Forces and potentials from energy bounds for ¹Σ⁺ and ³Π in CH₂⁶⁺ (line with spacings R and 3R/2, R = 1 bohr)

Two electrons move in the continuum around fixed nuclei: H(1), C and H(2) lie on a line in that order, with spacings R and 3R/2, where R = 1. In atomic units Ĥ = h₁ + h₂ + 1/r₁₂, with h = −∇²/2 − 1/r_H(1) − 6/r_C − 1/r_H(2). Energies omit the nuclear repulsion, 6/1 + 6/1.5 + 1/2.5 = 10.4. The point group is C∞v, of whose rotations about the z axis only multiples of 45° are used to sort the states. In each of the sectors ¹Σ⁺ (totally symmetric) and ³Π (transforming like x), the levels are E₀ ≤ E₁ ≤ …, with each multiplet counted once. What does an enclosure of E₀ prove about the exact state?

Bounds are rounded outwards (lower ones and ρ down, upper ones up), and the factor 2λ + 2c − s is rounded up. Relative widths come from the printed numbers.

Certified lower bounds on the levels of h include −19.669 (1σ), −6.557 (2σ), −6.051 (3σ), −5.978 (1π), −3.297 (2π) and −2.993 (3π). Their sums bound the levels of Ĥ, as the repulsion is positive. Bazley's projection, 1/r₁₂ ≥ (Q r₁₂ Q)⁻¹ with Q spanned by the pairs of 27 orbitals, restores part of it:

sector | some low configurations without repulsion | Bazley's E₀ ≥ | Bazley's E₁ ≥
¹Σ⁺ | (1σ)² −39.338, 1σ 2σ −26.226, 1σ 3σ −25.720 | −36.015 | −24.852
³Π | 1σ 1π −25.647, 1σ 2π −22.966, 1σ 3π −22.662 | −24.332 | −22.369

A normalized ψ of K correlated Gaussians has λ = ⟨Ĥ⟩ and r = (Ĥ − λ)ψ. Even with half its kinetic energy, h is certified to stay above −40. So with T the electrons' kinetic energy and any s > 0, Ĥ + c ≥ (T + s)/2 for c = 80 + s/2. Given ρ ≤ E₁ and μ ≥ ⟨r|(Ĥ + c)⁻¹|r⟩, the weighted Temple inequality bounds λ − E₀ by ε = μ(ρ + c)/(ρ − λ). Where Bazley's bound on E₀ is closer, ε is the distance to that. The part χ of ψ orthogonal to the exact state lies above ρ and has ⟨χ|Ĥ − E₀|χ⟩ ≤ ε, so ‖χ‖² ≤ b = ε/(ρ − λ) and ⟨χ|T|χ⟩ ≤ τ = 2ε + (2λ + 2c − s)b. By hydrogen's inequality ⟨χ|1/r|χ⟩ ≤ ‖χ‖‖∇χ‖, its 1/r₁₂ is at most √(bτ), and its Σ1/r over both electrons twice that. For an operator A ≥ 0, √⟨A⟩ obeys the triangle inequality, so the exact mean lies between the two values (√⟨ψ|A|ψ⟩ ± √⟨χ|A|χ⟩)², once the larger is divided by 1 − b. Each step is rounded outwards, with μ covering the rounding of λ, and each ± has one more unit in its last digit for the rounding of the root before it.

¹Σ⁺ has ρ = −24.852, s = 20 and c = 90. Some smaller bases give:

K | λ | μ | ε | b | τ | √(T in ψ) ± √τ | exact T
16 | −35.7396 | 0.00426 | 0.0255 | 0.00235 | 0.260 | 5.692 ± 0.511 | [26, 39]
32 | −35.74165 | 0.000346 | 0.00207 | 0.000191 | 0.0211 | 5.692 ± 0.147 | [30.7, 34.2]
64 | −35.741792 | 2.34×10⁻⁵ | 0.000140 | 1.29×10⁻⁵ | 0.00143 | 5.6920 ± 0.0380 | [31.96, 32.84]

At K = 128 (14 s), λ = −35.7417998 and μ = 2.60×10⁻⁶. Rounding up, ε = 0.0000156, b = 0.0000156/10.8897998 = 1.44×10⁻⁶, τ = 2·0.0000156 + 88.52·1.44×10⁻⁶ = 0.000159 and √(bτ) = 1.52×10⁻⁵.

A | mean in ψ | its root ± √(bound in χ) | exact mean | relative width
T | 32.39930 | 5.6920 ± 0.0128 | [32.25, 32.55] | 0.93%
1/r₁₂ | 3.438202 | 1.85424 ± 0.00391 | [3.423, 3.453] | 0.87%
Σ1/r_H(1) | 2.006715 | 1.41659 ± 0.00553 | [1.991, 2.023] | 1.6%
Σ1/r_C | 11.373527 | 3.37247 ± 0.00553 | [11.336, 11.411] | 0.66%
Σ1/r_H(2) | 1.331427 | 1.15387 ± 0.00553 | [1.318, 1.345] | 2.0%

³Π has ρ = −22.369, s = 20 and c = 90 (its Gaussians also reach ³Φ, which Bazley's bound puts above −22.369). Some smaller bases give:

K | λ | μ | ε | b | τ | √(T in ψ) ± √τ | exact T
32 | −24.3167 | 0.00120 | 0.0153 | 0.00786 | 0.906 | 4.648 ± 0.953 | [13, 32]
64 | −24.31719 | 0.000213 | 0.00740 | 0.00380 | 0.439 | 4.648 ± 0.664 | [15, 29]
128 | −24.31727 | 4.54×10⁻⁵ | 0.00158 | 0.000811 | 0.0935 | 4.648 ± 0.307 | [18.8, 24.6]

At K = 256 (79 s), λ = −24.317289 and μ = 1.59×10⁻⁵. Rounding up, ε = 0.000552, b = 0.000552/1.948289 = 0.000284, τ = 2·0.000552 + 111.37·0.000284 = 0.0328 and √(bτ) = 0.00306.

A | mean in ψ | its root ± √(bound in χ) | exact mean | relative width
T | 21.6041 | 4.648 ± 0.183 | [19.9, 23.4] | 16%
1/r₁₂ | 1.25816 | 1.1217 ± 0.0555 | [1.13, 1.39] | 21%
Σ1/r_H(1) | 1.84456 | 1.3581 ± 0.0784 | [1.63, 2.07] | 24%
Σ1/r_C | 7.34362 | 2.7099 ± 0.0784 | [6.92, 7.78] | 12%
Σ1/r_H(2) | 1.27327 | 1.1284 ± 0.0784 | [1.10, 1.46] | 28%

The total energy E is E₀ ∈ [λ − ε, λ] plus the centres' own 10.4. The virial theorem gives the force on a uniform stretch, −R dE/dR = E + ⟨T⟩:

state | E | E + ⟨T⟩ | dE/dR | the frame tends to
¹Σ⁺ | [−25.3419, −25.3417] | [6.9081, 7.2083] | [−7.21, −6.90] | expand
³Π | [−13.9179, −13.9172] | [5.9821, 9.4828] | [−9.5, −5.9] | expand

The exact means are ordered (with overlapping ones in braces) as follows.
T: ³Π < ¹Σ⁺
1/r₁₂: ³Π < ¹Σ⁺
Σ1/r_H(1): {³Π, ¹Σ⁺}
Σ1/r_C: ³Π < ¹Σ⁺
Σ1/r_H(2): {³Π, ¹Σ⁺}